Moment hierarchy for the spin-1/2 XY model on the quartz net

Spins 1/2 with Pauli matrices X, Y, Z sit on the infinite quartz net (a chiral four-coordinated net). Its 3D cell has three sites (A1 to A3), and A2(−1,−1,0) is A2 shifted by (−1,−1,0) cells. Each cell's six bonds are equivalent, with J = 1: A1–A2, A1–A2(−1,−1,0), A1–A3(0,0,1), A1–A3(0,−1,1), A2–A3, A2–A3(1,0,0).
H = Σ J (XᵢXⱼ + YᵢYⱼ) counts each bond once. Bound the ground-state energy per site, e.

Bounds and proved ranges are rounded outwards (lower ends down, upper ends up). Gaps and percentages come from the printed numbers.

Let t be the mean of ⟨XX + YY⟩ over the bonds. Then e = 2t. Averaged over spin rotations about z, a bond has ⟨XX⟩ = ⟨YY⟩ = t/2. Squares give a first bound. Products are symmetrized, so that anticommuting strings cancel, and a string outside H is bounded by ±1.
Call A1 site 0 and A2, A3(0,0,1), A2(−1,−1,0), A3(0,−1,1) sites 1 to 4, with T₁ = X₀X₁+X₀X₂+X₀X₃+X₀X₄+Y₀Y₁+Y₀Y₂+Y₀Y₃+Y₀Y₄. For V = 6.3 + T₁,
  0 ≤ V² = 39.69 + 12.6 T₁ + T₁².
On average T₁ = 4t and T₁² ≤ 40, so 50.4 t ≥ −79.69.
Multiplying by 0.03968 gives e ≥ −3.1621 + R, with the remainder R = 0.00013 t (rounded away from zero). Since t ≥ −2, R ≥ −0.00026. So e ≥ −3.1624.

Any state bounds e from above. These repeat a unit along the given cell vectors, perhaps with commuting or disjoint gates on top, so that interval arithmetic can evaluate them on the infinite lattice.
optimized unit | repeated by | e ≤
six unentangled spins | (1,0,0) (0,1,0) (0,0,2) | −2 + 10⁻⁶
six spins with 12 commuting gates exp(−iθSᶻSᶻ), one a bond, in local axes | (1,0,0) (0,1,0) (0,0,2) | −2.1581
one 16-site and one 2-site cluster | (2,1,0) (1,2,0) (0,0,2) | −2.0943
one 12-site cluster joined by three 4-site gates | (1,2,0) (1,0,0) (0,0,2) | −2.1524

The matrix ⟨P†Q⟩ over any list of operators is positive semidefinite in every state. A ground state averaged over symmetries keeps its energy, so entries can be equated under translations and 12 point operations, and many vanish or coincide by spin symmetries and time reversal. Optimizing over the remaining entries, or moments, is a semidefinite program, whose dual certificate is verified in interval arithmetic. The list is centred on A1, with 1 included, and reach is the sum of an operator's sites' distances from the centre, in bonds. For example, with A1, A2, A3(0,0,1), A2(−1,−1,0) as sites 0 to 3, the matrix's real part includes
P \ Q | X₀ | X₁ | X₂ | iZ₀Y₂ | iZ₀Y₃
X₀ | 1 | (1/2)t | (1/2)t | (1/2)t | (1/2)t
X₁ | (1/2)t | 1 | ⟨X₁X₂⟩ | 0 | 0
X₂ | (1/2)t | ⟨X₁X₂⟩ | 1 | −⟨Z₀Z₂⟩ | 0
iZ₀Y₂ | (1/2)t | 0 | −⟨Z₀Z₂⟩ | 1 | ⟨Y₂Y₃⟩
iZ₀Y₃ | (1/2)t | 0 | 0 | ⟨Y₂Y₃⟩ | 1

rung | operators added (how many) | moments | e ≥ | relative gap to −2.1581 | seconds
1 | X, Y, Z to reach 1 (15); H's own bond strings to reach 1 (8) | 8 | −2.8285 | 31% | <0.1
2 | X, Y, Z to reach 3 (141); H's own bond strings to reach 3 (32) | 158 | −2.8285 | 31% | <0.1
3 | other Pauli strings on bonds to reach 3 (112) | 347 | −2.2697 | 5.2% | 0.2
4 | products of spins two steps apart to reach 2 (162) | 847 | −2.2387 | 3.7% | 0.8
5 | three-spin products to reach 2 (162) | 1064 | −2.2319 | 3.4% | 2
6 | X, Y, Z to reach 4 (297); other Pauli strings on bonds to reach 5 (364); three-spin products to reach 3 (486) | 4276 | −2.2074 | 2.3% | 35
Three-spin products live on connected triples.

Starting from rung 5's −2.2319, each group of operators is either dropped or extended by one shell, and the extensions' gains were used to choose rung 6:
operators | e ≥ if dropped | next reach (how many) | moments | e ≥ if extended
X, Y, Z | −2.2634 | 4 (297) | 2048 | −2.2198
H's own bond strings | −2.2321 | 5 (104) | 1564 | −2.2317
other Pauli strings on bonds | −2.2530 | 5 (364) | 2412 | −2.2186
products of spins two steps apart | −2.2526 | not run | – | –
three-spin products | −2.2387 | 3 (486) | 1649 | −2.2270
Dropping X, Y, Z costs most, 0.0315 or 43% of that rung's gap. Of the extensions that were run, that of other Pauli strings on bonds gains most, 0.0133 or 18% of that rung's gap.

Rung 6 raises the −3.1624 worked out above to −2.2074, with a separate certificate that isn't printed. So −2.2074 ≤ e ≤ −2.1581, which is 0.1581 to 0.2074 below the unentangled state's −2. Quantum Monte Carlo on 1152 sites at temperature 1/10 gives an uncertified −2.1785 ± 0.0006, 59% of the way from the lower bound to the upper. Minimizing and maximizing a mean under rung 5 and e ≤ −2.1581 bounds it too.
symmetry-averaged mean | rung 6, uncertified | proved range
XX on A1–A3 (2 steps) | 0.463 | 0.346 to 0.534
XX on A1–A1(0,1,0) (2 steps) | 0.462 | 0.347 to 0.535
XX on A1–A2(−1,0,0) (3 steps) | −0.456 | −0.552 to −0.294
XX on A1–A1(0,0,1) (3 steps) | −0.456 | −0.608 to −0.228
XX on A1–A1(1,0,0) (4 steps) | 0.453 | 0.219 to 0.620